# Second-order perturbation theory made rigorous with dressed annihilators: one C–H σ bond and two lone pairs of [H₃C···H···OOH]⁻ with H1 1.20 Å from C and 1.36 Å from O6

The reacting complex [H₃C···H···OOH]⁻, with H1 1.20 Å from C and 1.36 Å from O6, in a straight line. Its heavy atoms lie in the xy plane. We keep 6 electrons in 4 localized RHF/6-31G* orbitals, and freeze the other 22. Filled in the mean field: 1 = p(O6), 2 = σ(H1–C), 3 = pz(O6). Empty: 4 = σ*(H1–C).

H = Σ h_pq E_pq + ½ Σ (pq|rs) (E_pq E_rs − δ_qr E_ps), where E_pq = a†_p↑ a_q↑ + a†_p↓ a_q↓. It is defined by these rounded integrals, in units of 10 millihartree, with h_pq = h_qp and (pq|rs) = (qp|rs) = (rs|pq). Any others are zero.
h11 = −285, h22 = −208, h33 = −279, h44 = −157, h12 = −12, h14 = 18, h24 = −27
(11|11) = 74, (11|22) = 29, (11|33) = 68, (11|44) = 41, (22|22) = 65, (22|33) = 27, (22|44) = 59, (33|33) = 76, (33|44) = 37, (44|44) = 65
(12|12) = 1, (13|13) = 4, (14|14) = 6, (24|24) = 14, (34|34) = 1
(11|14) = −10, (11|24) = 8, (22|12) = 2, (22|14) = 7, (22|24) = −1, (33|12) = −1, (33|14) = −10, (33|24) = 7, (44|12) = 3, (44|14) = 6, (44|24) = 7
(12|14) = 1, (12|24) = 3, (13|34) = −1, (14|24) = 1

Proved bounds are rounded outwards, and the gaps between them come from the printed numbers. Means, estimates and other approximate numbers below are rounded one at a time, so a list of them can miss its exact total in the last digit, and one that shows as zero may just be small.

The aim is to bound the lowest energy E of 6 electrons from below. The plan, which follows Hastings, is to square operators that annihilate the ground state to first order in the repulsion. Write E12 for E_pq with p = 1 and q = 2, n1 = E11, T12 = E12 + E21, a1 = a_1↑ and |A|² = A†A.

## Normal order about the mean field

The mean-field determinant Φ = |2220⟩ has the energy −843, which is worked out below. Let i and j run over its filled orbitals and a and b over its empty ones, and count holes and excited electrons by x1 = 2 − n1, x2 = 2 − n2, x3 = 2 − n3 and x4 = n4. Then
H = −843 + F + V + V† + W,
where V = ½ Σ (ia|jb) E_ai E_bj excites two electrons:
V = 3 E41² + E41E42 + 7 E42² + 0.5 E43²
W is the rest of the repulsion, written with operators X_pq (p ≤ q) that give zero on Φ: the de-excitations E_ia, the T_ij and T_ab, and δn_p, which is n_p less its value in Φ. It is Σ (pq|rs) X_pq† X_rs, with a factor ½ on each term in which neither X is a de-excitation. That leaves a one-electron operator F. It is the Fock operator, measured from Φ,
22 x1 + 32 x2 + 17 x3 + 96 x4 − 12 T12 + T24
less the self-repulsion that W gives to a single hole or excited electron, which is ½ Σ_k (ik|kj) or ½ Σ_c (ac|cb), summed over the orbitals on its own side:
F = −17.5 x1 − x2 − 23 x3 + 63.5 x4 − 11 T12 + T24

## A trial state

H is small enough to diagonalize numerically, so we use the ground state and its energy to choose a short trial state, allowing up to seven configurations and 26 determinants in all. For an upper bound, mix these configurations, where |2220⟩ means a†_1↑ a†_1↓ a†_2↑ a†_2↓ a†_3↑ a†_3↓ acting on the vacuum, and so on:
φ1 = |2220⟩
φ2 = |2022⟩
φ3 = |0222⟩
The determinant |2220⟩ has the energy −2·285 − 2·208 − 2·279 + 74 + 65 + 76 + 4·29 + 4·68 + 4·27 − 2·1 − 2·4 = −843. By the Slater–Condon rules, the lower triangle of ⟨φi|H + 843|φj⟩ is
φ1: 0
φ2: 14, 178
φ3: 6, 1, 223
Take ψ = 50 φ1 − 4 φ2 − φ3. Then ⟨ψ|H + 843|ψ⟩ = −3121 and ⟨ψ|ψ⟩ = 2517, so E ≤ −843 − 3121/2517 ≤ −844.23.

For comparison, second-order perturbation theory lowers the energy by Σ (ia|jb)(2 (ia|jb) − (ib|ja))/(ε_a + ε_b − ε_i − ε_j). With the diagonal of the Fock matrix as ε, and one term for each set of orbitals, that is 36/236 + 2/246 + 196/256 + 1/226 ≈ 0.93. It is an estimate, and not a bound in either direction.

## Dropping the rest of the repulsion

W gives zero on Φ, so dropping it costs nothing at first order. But it has to be nonnegative, and the factor ½, or the rounding of the integrals, can spoil that. Here T12² has the coefficient 0.5, |E24|² has 14 and each of their cross terms 3, whose square is more than the product. Add a little of some |X|², and pay for that out of F, using |E_ia|² ≤ x_i + x_a, δn_p² ≤ 2 x_p, and T_pq² ≤ 2 x_p + 2 x_q for two filled or two empty orbitals. Where W has some to spare, it can give to F instead, because an integer q has q² ≥ ±q. We tune these amounts numerically for the best bound, together with the weights of the squares in the next section.

Since the δn add up to zero, δn4 can be eliminated, and an exact Cholesky factorization of the coefficients then shows that
W + 0.8 δn2² + 1.3 T12² + 3.7|E14|² − 0.5 δn1² − 0.6 δn4² ≥ 0.
The terms after W are at most 5.8 x1 + 4.2 x2 + 3.1 x4, which comes out of F.

## Dressing the annihilators

To first order the ground state is (1 − ½ Σ t_iajb E_ai E_bj) Φ, for some amplitudes t. To that order it is annihilated by a_a + θ_a and by a_i† + θ_i, where
θ_a = Σ t_iajb a_i E_bj (summed over i, j, b) and θ_i = −Σ t_iajb a_a† E_bj (summed over a, j, b).
Square each of these with a weight w_p, and add its partner w_p |θ_p†|², and the same for spin down. The squares contain w_p x_p, which comes out of F. Their cross terms add up to exactly V + V† if
t_iajb = (ia|jb)/(w_i + w_a + w_j + w_b).
What remains is the anticommutator w_p (θ†θ + θθ†), in which the partner has cancelled the terms with six fermion operators. To bound it, expand θ = Σ c_m m, where each m is a different product of three operators that create holes or excited electrons. Each m†m + mm† is at most 1. If m and m′ have no factor in common, m† anticommutes with m′. If they share one or two factors, their cross terms are at most ½ |c c′| or |c c′| times the number of holes and excited electrons in the spin orbitals that they don't share.

The constants add up to the second-order formula with w_a in place of ε_a and −w_i in place of ε_i, so the weights should be as large as F allows. Its coefficients of x, after paying for W, are (−23.3, −5.2, −23, 60.4). There are as many holes as excited electrons, so a chemical potential can move any amount from one side to the other. Only the sums w_i + w_a matter, and the tightest limit is about w1 + w4 ≤ 37.1. It can be worth exceeding a limit, but then the leftover one-electron operator goes negative, and that is paid for below. To avoid that, some must also be kept back for the cross terms, and a term b T_pq between two filled or two empty orbitals needs the amounts kept back from them to have a product of about b² or more. We alternate between tuning and adjusting what is kept back for the cross terms, and stop after three adjustments. Tuning the weights numerically, together with the changes to W, gives
w1 = 11, w2 = 29, w3 = 26, w4 = 11
The second-order formula then gives 36/44 + 2/62 + 196/80 + 1/74 ≈ 3.31.
With Σ for the sum over the two spins, and rounding up,
θ1 = −(6/44) a4†E41 − (1/62) a4†E42
11 Σ (θ1†θ1 + θ1θ1†) ≤ 0.42 + 0.03 x1 + 0.03 x2
θ2 = −(1/62) a4†E41 − (14/80) a4†E42
29 Σ (θ2†θ2 + θ2θ2†) ≤ 1.8 + 0.09 x1 + 0.09 x2
θ3 = −(1/74) a4†E43
26 Σ (θ3†θ3 + θ3θ3†) ≤ 0.01
θ4 = (6/44) a1E41 + (1/62) a1E42 + (1/62) a2E41 + (14/80) a2E42 + (1/74) a3E43
11 Σ (θ4†θ4 + θ4θ4†) ≤ 1.1 + 0.4 x1 + 0.41 x2 + 0.06 x3

Subtracting all this leaves the one-electron operator
−34.82 x1 − 34.73 x2 − 49.06 x3 + 49.4 x4 − 11 T12 + T24
It is zero in Φ. Filling the lowest eigenvectors of its matrix, with their eigenvalues bounded in exact arithmetic, shows that it is never below −0.31. Hence
E ≥ −843 − 0.42 − 1.8 − 0.01 − 1.1 − 0.31 = −846.64

The lower bound is at most 2.41 below the upper bound. Evaluating each nonnegative part in ψ shows where that slack lies.

| part | slack |
| --- | --- |
| the squares of the dressed operators | 1.35 |
| their partners | 0.02 |
| the bounds on the anticommutators | 0.03 |
| the dropped W, and the bounds on the terms added to it | 0.49 |
| the leftover one-electron operator | 0.51 |
| rounding of the total and of the rows above | 0.01 |

We also tried keeping parts of |E14|² and |E24|² back from W and dressing them too, but tuning showed that little or nothing is worth keeping, so we stay with the simpler proof. For such a try we roughly estimate each de-excitation's gain, and take up to four, in the order of their orbitals, from those whose estimates are over 8% of the largest.

## Result

So −846.64 ≤ E ≤ −844.23 is proved for this Hamiltonian. The window is 2.41 wide (about 24 millihartree), against the 1.23 by which the upper bound lies below the mean-field determinant. Diagonalizing in floating point gives E ≈ −844.26, which isn't part of the proof.

# The same method for two N–H σ bonds of the guanidinium ion

The guanidinium ion (CH₆N₃⁺, SMILES NC(N)=[NH2+], with its heavy atoms numbered from the left). Bond lengths in Å: N4–H9, N4–H10 1.01. We keep 4 electrons in 4 localized RHF/6-31G* orbitals, and freeze the other 28. Filled in the mean field: 1 = σ(N4–H9), 2 = σ(N4–H10). Empty: 3 = σ*(N4–H9), 4 = σ*(N4–H10).

H = Σ h_pq E_pq + ½ Σ (pq|rs) (E_pq E_rs − δ_qr E_ps), where E_pq = a†_p↑ a_q↑ + a†_p↓ a_q↓. It is defined by these rounded integrals, in units of 10 millihartree, with h_pq = h_qp and (pq|rs) = (qp|rs) = (rs|pq). Any others are zero.
h11 = −279, h22 = −279, h33 = −169, h44 = −169, h12 = −19, h13 = −29, h14 = −4, h23 = −4, h24 = −29, h34 = −3
(11|11) = 78, (11|22) = 48, (11|33) = 69, (11|44) = 45, (22|22) = 78, (22|33) = 45, (22|44) = 69, (33|33) = 68, (33|44) = 41, (44|44) = 68
(12|12) = 2, (13|13) = 17, (14|14) = 2, (23|23) = 2, (24|24) = 17, (34|34) = 2
(11|12) = 2, (11|13) = 6, (11|23) = 3, (11|24) = 12, (11|34) = −1, (22|12) = 2, (22|13) = 12, (22|14) = 3, (22|24) = 6, (22|34) = −1, (33|12) = 1, (33|14) = −1, (33|23) = 2, (33|24) = 11, (33|34) = −1, (44|12) = 1, (44|13) = 11, (44|14) = 2, (44|23) = −1, (44|34) = −1
(12|13) = 1, (12|14) = 2, (12|23) = 2, (12|24) = 1, (12|34) = 1, (13|23) = −1, (13|24) = 5, (13|34) = −1, (14|23) = 1, (14|24) = −1, (14|34) = 2, (23|34) = 2, (24|34) = −1

The aim is to bound the lowest energy E of 4 electrons from below.

## Normal order about the mean field

The mean-field determinant Φ = |2200⟩ has the energy −772, which is worked out below. Let i and j run over its filled orbitals and a and b over its empty ones, and count holes and excited electrons by x1 = 2 − n1, x2 = 2 − n2, x3 = n3 and x4 = n4. Then
H = −772 + F + V + V† + W,
where V = ½ Σ (ia|jb) E_ai E_bj excites two electrons:
V = 8.5 E31² − E31E32 + 5 E31E42 + E41² + E41E32 − E41E42 + E32² + 8.5 E42²
W is the rest of the repulsion, written with operators X_pq (p ≤ q) that give zero on Φ: the de-excitations E_ia, the T_ij and T_ab, and δn_p, which is n_p less its value in Φ. That leaves a one-electron operator F. It is the Fock operator, measured from Φ,
107 x1 + 107 x2 + 40 x3 + 40 x4 − 15 T12 − T13 + T14 + T23 − T24 − 7 T34
less the self-repulsion that W gives to a single hole or excited electron, which is ½ Σ_k (ik|kj) or ½ Σ_c (ac|cb), summed over the orbitals on its own side:
F = 67 x1 + 67 x2 + 5 x3 + 5 x4 − 13 T12 − T13 + T14 + T23 − T24 − 6 T34

## A trial state

H is small enough to diagonalize numerically, so we use the ground state and its energy to choose a short trial state, allowing up to seven configurations and 26 determinants in all. For an upper bound, mix these configurations, where |↑↓02⟩ means a†_1↑ a†_2↓ a†_4↑ a†_4↓ acting on the vacuum, and so on:
φ1 = |2200⟩
φ2 = |2002⟩ + |0220⟩
φ3 = |↑↑↓↓⟩ + |↑↓↑↓⟩ − 2|↑↓↓↑⟩ − 2|↓↑↑↓⟩ + |↓↑↓↑⟩ + |↓↓↑↑⟩
φ4 = |↑↓20⟩ − |↓↑20⟩ + |↑↓02⟩ − |↓↑02⟩
φ5 = |2↑↓0⟩ − |2↓↑0⟩ + |↑20↓⟩ − |↓20↑⟩
φ6 = |2020⟩ + |0202⟩
The determinant |2200⟩ has the energy −2·279 − 2·279 + 78 + 78 + 4·48 − 2·2 = −772. By the Slater–Condon rules, the lower triangle of ⟨φi|H + 772|φj⟩ is
φ1: 0
φ2: 34, 396
φ3: −30, −48, 2496
φ4: 4, −56, −72, 820
φ5: 4, −8, 24, 52, 428
φ6: 4, 8, 12, −56, 12, 528
Take ψ = 200 φ1 − 17 φ2 + 2 φ3 − 2 φ4 − 2 φ5 − φ6. Then ⟨ψ|H + 772|ψ⟩ = −133492 and ⟨ψ|ψ⟩ = 40660, so E ≤ −772 − 133492/40660 ≤ −775.28.

For comparison, second-order perturbation theory lowers the energy by Σ (ia|jb)(2 (ia|jb) − (ib|ja))/(ε_a + ε_b − ε_i − ε_j). With the diagonal of the Fock matrix as ε, and one term for each set of orbitals, that is 289/294 + 2/294 + 84/294 + 4/294 + 2/294 + 4/294 + 289/294 ≈ 2.29.

## Dropping the rest of the repulsion

W gives zero on Φ, so dropping it costs nothing at first order. But it has to be nonnegative, and the factor ½, or the rounding of the integrals, can spoil that. Here T12² has the coefficient 1, |E14|² has 2 and each of their cross terms 2, whose square is more than the product. Add a little of some |X|², and pay for that out of F, using |E_ia|² ≤ x_i + x_a, δn_p² ≤ 2 x_p, and T_pq² ≤ 2 x_p + 2 x_q for two filled or two empty orbitals. Where W has some to spare, it can give to F instead, because an integer q has q² ≥ ±q.

Since the δn add up to zero, δn4 can be eliminated, and an exact Cholesky factorization of the coefficients then shows that
W + 0.2 δn1² + 0.2 δn2² + 0.3 δn3² + 0.3 δn4² + 1.2 T12² + 5.1|E14|² + 5.1|E23|² + 0.9 T34² ≥ 0.
The terms after W are at most 7.9 x1 + 7.9 x2 + 7.5 x3 + 7.5 x4, which comes out of F.

## Dressing the annihilators

The constants add up to the second-order formula with w_a in place of ε_a and −w_i in place of ε_i, so the weights should be as large as F allows. Its coefficients of x, after paying for W, are (59.1, 59.1, −2.5, −2.5). Only the sums w_i + w_a matter, and the tightest limit is about w1 + w3 ≤ 56.6. It can be worth exceeding a limit, but then the leftover one-electron operator goes negative, and that is paid for below. Tuning the weights numerically, together with the changes to W, gives
w1 = 16, w2 = 16, w3 = 16, w4 = 16
The second-order formula then gives 289/64 + 2/64 + 84/64 + 4/64 + 2/64 + 4/64 + 289/64 ≈ 10.53.
With Σ for the sum over the two spins, and rounding up,
θ1 = −(17/64) a3†E31 + (1/64) a3†E32 − (5/64) a3†E42 − (2/64) a4†E41 − (1/64) a4†E32 + (1/64) a4†E42
16 Σ (θ1†θ1 + θ1θ1†) ≤ 2.64 + 0.45 x1 + 0.58 x2 + 0.61 x3 + 0.67 x4
θ2 = (1/64) a3†E31 − (1/64) a3†E41 − (2/64) a3†E32 − (5/64) a4†E31 + (1/64) a4†E41 − (17/64) a4†E42
16 Σ (θ2†θ2 + θ2θ2†) ≤ 2.64 + 0.58 x1 + 0.45 x2 + 0.67 x3 + 0.61 x4
θ3 = (17/64) a1E31 − (1/64) a1E32 + (5/64) a1E42 − (1/64) a2E31 + (1/64) a2E41 + (2/64) a2E32
16 Σ (θ3†θ3 + θ3θ3†) ≤ 2.64 + 0.71 x1 + 0.77 x2 + 0.42 x3 + 0.51 x4
θ4 = (2/64) a1E41 + (1/64) a1E32 − (1/64) a1E42 + (5/64) a2E31 − (1/64) a2E41 + (17/64) a2E42
16 Σ (θ4†θ4 + θ4θ4†) ≤ 2.64 + 0.77 x1 + 0.71 x2 + 0.51 x3 + 0.42 x4

Subtracting all this leaves the one-electron operator
40.59 x1 + 40.59 x2 − 20.71 x3 − 20.71 x4 − 13 T12 − T13 + T14 + T23 − T24 − 6 T34
It is zero in Φ. Filling the lowest eigenvectors of its matrix, with their eigenvalues bounded in exact arithmetic, shows that it is never below −0.61. Hence
E ≥ −772 − 2.64 − 2.64 − 2.64 − 2.64 − 0.61 = −783.17

The lower bound is at most 7.89 below the upper bound.

| part | slack |
| --- | --- |
| the squares of the dressed operators | 5.07 |
| their partners | 0.08 |
| the bounds on the anticommutators | 0.19 |
| the dropped W, and the bounds on the terms added to it | 1.45 |
| the leftover one-electron operator | 1.09 |
| rounding of the total and of the rows above | 0.01 |

We also tried keeping parts of |E13|² and |E24|² back from W and dressing them too, but that raised the bound by only about 0.5, so we stay with the simpler proof.

## Result

So −783.17 ≤ E ≤ −775.28 is proved for this Hamiltonian. The window is 7.89 wide (about 79 millihartree), against the 3.28 by which the upper bound lies below the mean-field determinant. Diagonalizing in floating point gives E ≈ −775.33, which isn't part of the proof.

# The same method for one C=C bond of 1,3-pentadiene with its H6–C1–C2–C3 dihedral at 65°

1,3-pentadiene (C₅H₈, SMILES C=C/C=C/C, with its heavy atoms numbered from the left), turned about its C1–C2 bond so that the dihedral H6–C1–C2–C3 is 65° (from 0°). Bond lengths in Å: C1–C2 1.33. We keep 4 electrons in 4 localized RHF/6-31G orbitals, and freeze the other 34. Filled in the mean field: 1 = σ(C1–C2), 2 = π(C1–C2). Empty: 3 = π*(C1–C2), 4 = σ*(C1–C2).

H = Σ h_pq E_pq + ½ Σ (pq|rs) (E_pq E_rs − δ_qr E_ps), where E_pq = a†_p↑ a_q↑ + a†_p↓ a_q↓. It is defined by these rounded integrals, in millihartree, with h_pq = h_qp and (pq|rs) = (qp|rs) = (rs|pq). Any others are zero.
h11 = −2579, h22 = −1722, h33 = −1505, h44 = −1258, h12 = −1, h14 = −3, h23 = 1, h24 = 3, h34 = −1
(11|11) = 761, (11|22) = 500, (11|33) = 517, (11|44) = 683, (22|22) = 432, (22|33) = 449, (22|44) = 485, (33|33) = 492, (33|44) = 522, (44|44) = 666
(12|12) = 57, (13|13) = 27, (14|14) = 146, (23|23) = 130, (24|24) = 27, (34|34) = 41
(11|14) = −4, (11|23) = −5, (11|24) = −1, (11|34) = −1, (22|14) = 5, (22|23) = 7, (22|24) = −1, (33|14) = −15, (33|23) = −18, (33|24) = −1, (44|14) = −4, (44|23) = −4, (44|24) = −1, (44|34) = −1
(12|13) = −2, (12|14) = 1, (12|23) = 1, (12|24) = 2, (12|34) = 44, (13|24) = 26, (13|34) = −4, (14|23) = 105, (14|34) = −1, (23|34) = −1

The aim is to bound the lowest energy E of 4 electrons from below.

## Normal order about the mean field

The mean-field determinant Φ = |2200⟩ has the energy −5523, which is worked out below. Let i and j run over its filled orbitals and a and b over its empty ones, and count holes and excited electrons by x1 = 2 − n1, x2 = 2 − n2, x3 = n3 and x4 = n4. Then
H = −5523 + F + V + V† + W,
where V = ½ Σ (ia|jb) E_ai E_bj excites two electrons:
V = 13.5 E31² + 26 E31E42 + 73 E41² + 105 E41E32 + 65 E32² + 13.5 E42²
W is the rest of the repulsion, written with operators X_pq (p ≤ q) that give zero on Φ: the de-excitations E_ia, the T_ij and T_ab, and δn_p, which is n_p less its value in Φ. That leaves a one-electron operator F. It is the Fock operator, measured from Φ,
875 x1 + 347 x2 + 270 x3 + 905 x4 − T12 − T13 + T14 − T24 − 3 T34
less the self-repulsion that W gives to a single hole or excited electron, which is ½ Σ_k (ik|kj) or ½ Σ_c (ac|cb), summed over the orbitals on its own side:
F = 466 x1 + 102.5 x2 + 3.5 x3 + 551.5 x4 − T12 − T13 + T14 − T24 − 2.5 T34

## A trial state

H is small enough to diagonalize numerically, so we use the ground state and its energy to choose a short trial state, allowing up to seven configurations and 26 determinants in all. For an upper bound, mix these configurations, where |2200⟩ means a†_1↑ a†_1↓ a†_2↑ a†_2↓ acting on the vacuum, and so on:
φ1 = |2200⟩
φ2 = |2020⟩
φ3 = |↑↑↓↓⟩ − 2|↑↓↑↓⟩ + |↑↓↓↑⟩ + |↓↑↑↓⟩ − 2|↓↑↓↑⟩ + |↓↓↑↑⟩
φ4 = |0202⟩
φ5 = |0022⟩
φ6 = |2002⟩
The determinant |2200⟩ has the energy −2·2579 − 2·1722 + 761 + 432 + 4·500 − 2·57 = −5523. By the Slater–Condon rules, the lower triangle of ⟨φi|H + 5523|φj⟩ is
φ1: 0
φ2: 130, 622
φ3: 630, 366, 20976
φ4: 146, 0, 366, 2547
φ5: 0, 146, 630, 130, 3161
φ6: 27, 41, −264, 57, 27, 1716
Take ψ = 200 φ1 − 36 φ2 − 5 φ3 − 11 φ4 + 3 φ5 − 3 φ6. Then ⟨ψ|H + 5523|ψ⟩ = −2006992 and ⟨ψ|ψ⟩ = 41735, so E ≤ −5523 − 2006992/41735 ≤ −5571.0.

For comparison, second-order perturbation theory lowers the energy by Σ (ia|jb)(2 (ia|jb) − (ib|ja))/(ε_a + ε_b − ε_i − ε_j). With the diagonal of the Fock matrix as ε, and one term for each set of orbitals, that is 729/2290 + 35884/2397 + 21316/3560 + 16900/1234 + 729/2504 ≈ 35.3.

## Dropping the rest of the repulsion

W gives zero on Φ, so dropping it costs nothing at first order. But it has to be nonnegative, and the factor ½, or the rounding of the integrals, can spoil that. Here W is nonnegative already, but we can still trade terms between it and F. We may add a little of some |X|², and pay for that out of F, using |E_ia|² ≤ x_i + x_a, δn_p² ≤ 2 x_p, and T_pq² ≤ 2 x_p + 2 x_q for two filled or two empty orbitals. Where W has some to spare, it can give to F instead, because an integer q has q² ≥ ±q.

Since the δn add up to zero, δn4 can be eliminated, and an exact Cholesky factorization of the coefficients then shows that
W + 13 δn4² − 5 δn2² ≥ 0.
The terms after W are at most −5 x2 + 26 x4, which comes out of F.

## Dressing the annihilators

The constants add up to the second-order formula with w_a in place of ε_a and −w_i in place of ε_i, so the weights should be as large as F allows. Its coefficients of x, after paying for W, are (466, 107.5, 3.5, 525.5). Only the sums w_i + w_a matter, and the tightest limit is about w2 + w3 ≤ 111. It can be worth exceeding a limit, but then the leftover one-electron operator goes negative, and that is paid for below. Tuning the weights numerically, together with the changes to W, gives
w1 = 391, w2 = 33, w3 = 33, w4 = 543
The second-order formula then gives 729/848 + 35884/1000 + 21316/1868 + 16900/132 + 729/1152 ≈ 176.8.
With Σ for the sum over the two spins, and rounding up,
θ1 = −(27/848) a3†E31 − (26/1000) a3†E42 − (146/1868) a4†E41 − (105/1000) a4†E32
391 Σ (θ1†θ1 + θ1θ1†) ≤ 19.7 + 4.6 x1 + 8.6 x2 + 9.8 x3 + 7.4 x4
θ2 = −(105/1000) a3†E41 − (130/132) a3†E32 − (26/1000) a4†E31 − (27/1152) a4†E42
33 Σ (θ2†θ2 + θ2θ2†) ≤ 65.3 + 3.9 x1 + 3.5 x2 + 4.5 x3 + 4.7 x4
θ3 = (27/848) a1E31 + (26/1000) a1E42 + (105/1000) a2E41 + (130/132) a2E32
33 Σ (θ3†θ3 + θ3θ3†) ≤ 65.3 + 5 x1 + 4.8 x2 + 3.6 x3 + 3.9 x4
θ4 = (146/1868) a1E41 + (105/1000) a1E32 + (26/1000) a2E31 + (27/1152) a2E42
543 Σ (θ4†θ4 + θ4θ4†) ≤ 26.8 + 9.4 x1 + 12.8 x2 + 11.5 x3 + 5.8 x4

Subtracting all this leaves the one-electron operator
52.1 x1 + 44.8 x2 − 58.9 x3 − 39.3 x4 − T12 − T13 + T14 − T24 − 2.5 T34
It is zero in Φ. Filling the lowest eigenvectors of its matrix, with their eigenvalues bounded in exact arithmetic, shows that it is never below −29.3. Hence
E ≥ −5523 − 19.7 − 65.3 − 65.3 − 26.8 − 29.3 = −5729.4

The lower bound is at most 158.4 below the upper bound.

| part | slack |
| --- | --- |
| the squares of the dressed operators | 95.6 |
| their partners | 4.7 |
| the bounds on the anticommutators | 6.3 |
| the dropped W, and the bounds on the terms added to it | 23.2 |
| the leftover one-electron operator | 28.5 |
| rounding of the total and of the rows above | 0.1 |

## Dressing the de-excitations too

The squares would vanish on the ground state, to first order, if their amplitudes were right. But moving the pair from 2 to 3 has t ≈ 0.98, against 0.18 in ψ, because its denominator is too small. The dropped W contains (ia|ia) |E_ia|², which repels the state in which both electrons have moved from i to a. So keep a part k |E_ia|² back from W, and dress it as well. Between the occupations (2, 0) and (0, 2) of i and a, |E_ia|² + t (E_ai² + E_ia²) + 2t² is at least the square 2 (t, 1)ᵀ(t, 1), and elsewhere it is nonnegative. That adds 2k to the denominator D = 2 w_i + 2 w_a of this one amplitude. If all of K = (ia|ia) could be kept, the gain would be K²/D − K²/(D + 2K).

| i → a | K | D | estimated gain |
| --- | --- | --- | --- |
| 1 → 3 | 27 | 848 | 0.1 |
| 1 → 4 | 146 | 1868 | 1.5 |
| 2 → 3 | 130 | 132 | 84.9 |
| 2 → 4 | 27 | 1152 | 0.0 |

But the more is kept, the more it costs to keep the rest of W nonnegative. In this step we consider only the de-excitations whose estimated gains are over 8% of the largest, and at most the first four of those. Try it for 2 → 3. Tuning everything again gives k = 53 for 2 → 3.

Since the δn add up to zero, δn4 can be eliminated, and an exact Cholesky factorization of the coefficients then shows that
W − 53|E23|² + 2 δn3² + 14 δn4² + 53|E14|² ≥ 0.
Apart from those kept back, the terms after W are at most 53 x1 + 4 x3 + 81 x4, which comes out of F.

The weights from the same tuning are
w1 = 336, w2 = 21, w3 = 21, w4 = 489
for which the second-order formula gives 729/714 + 35884/867 + 21316/1650 + 16900/190 + 729/1020 ≈ 145.0.
With the new denominators in the θ,
336 Σ (θ1†θ1 + θ1θ1†) ≤ 22.3 + 5.2 x1 + 9.8 x2 + 11.2 x3 + 8.5 x4
21 Σ (θ2†θ2 + θ2θ2†) ≤ 20.7 + 2.1 x1 + 1.9 x2 + 2.4 x3 + 2.5 x4
21 Σ (θ3†θ3 + θ3θ3†) ≤ 20.8 + 2.7 x1 + 2.6 x2 + 1.9 x3 + 2.2 x4
489 Σ (θ4†θ4 + θ4θ4†) ≤ 31.7 + 11.1 x1 + 15.2 x2 + 13.6 x3 + 6.9 x4
53 (|E23|² + (130/190)(E32² + E23²)) ≥ −49.7

Subtracting all this leaves the one-electron operator
55.9 x1 + 52 x2 − 50.6 x3 − 38.6 x4 − T12 − T13 + T14 − T24 − 2.5 T34
It is zero in Φ. Filling the lowest eigenvectors of its matrix, with their eigenvalues bounded in exact arithmetic, shows that it is never below −0.6. Hence
E ≥ −5523 − 22.3 − 20.7 − 20.8 − 31.7 − 49.7 − 0.6 = −5668.8

The lower bound is at most 97.8 below the upper bound.

| part | slack |
| --- | --- |
| the squares of the dressed operators | 39.3 |
| their partners | 1.8 |
| the bounds on the anticommutators | 5.8 |
| the dressed E23 | 28.4 |
| the dropped W, and the bounds on the terms added to it | 21.5 |
| the leftover one-electron operator | 0.9 |
| rounding of the total and of the rows above | 0.1 |

## Result

So −5668.8 ≤ E ≤ −5571.0 is proved for this Hamiltonian. The window is 97.8 millihartree wide, against the 48 by which the upper bound lies below the mean-field determinant. Diagonalizing in floating point gives E ≈ −5571.6, which isn't part of the proof.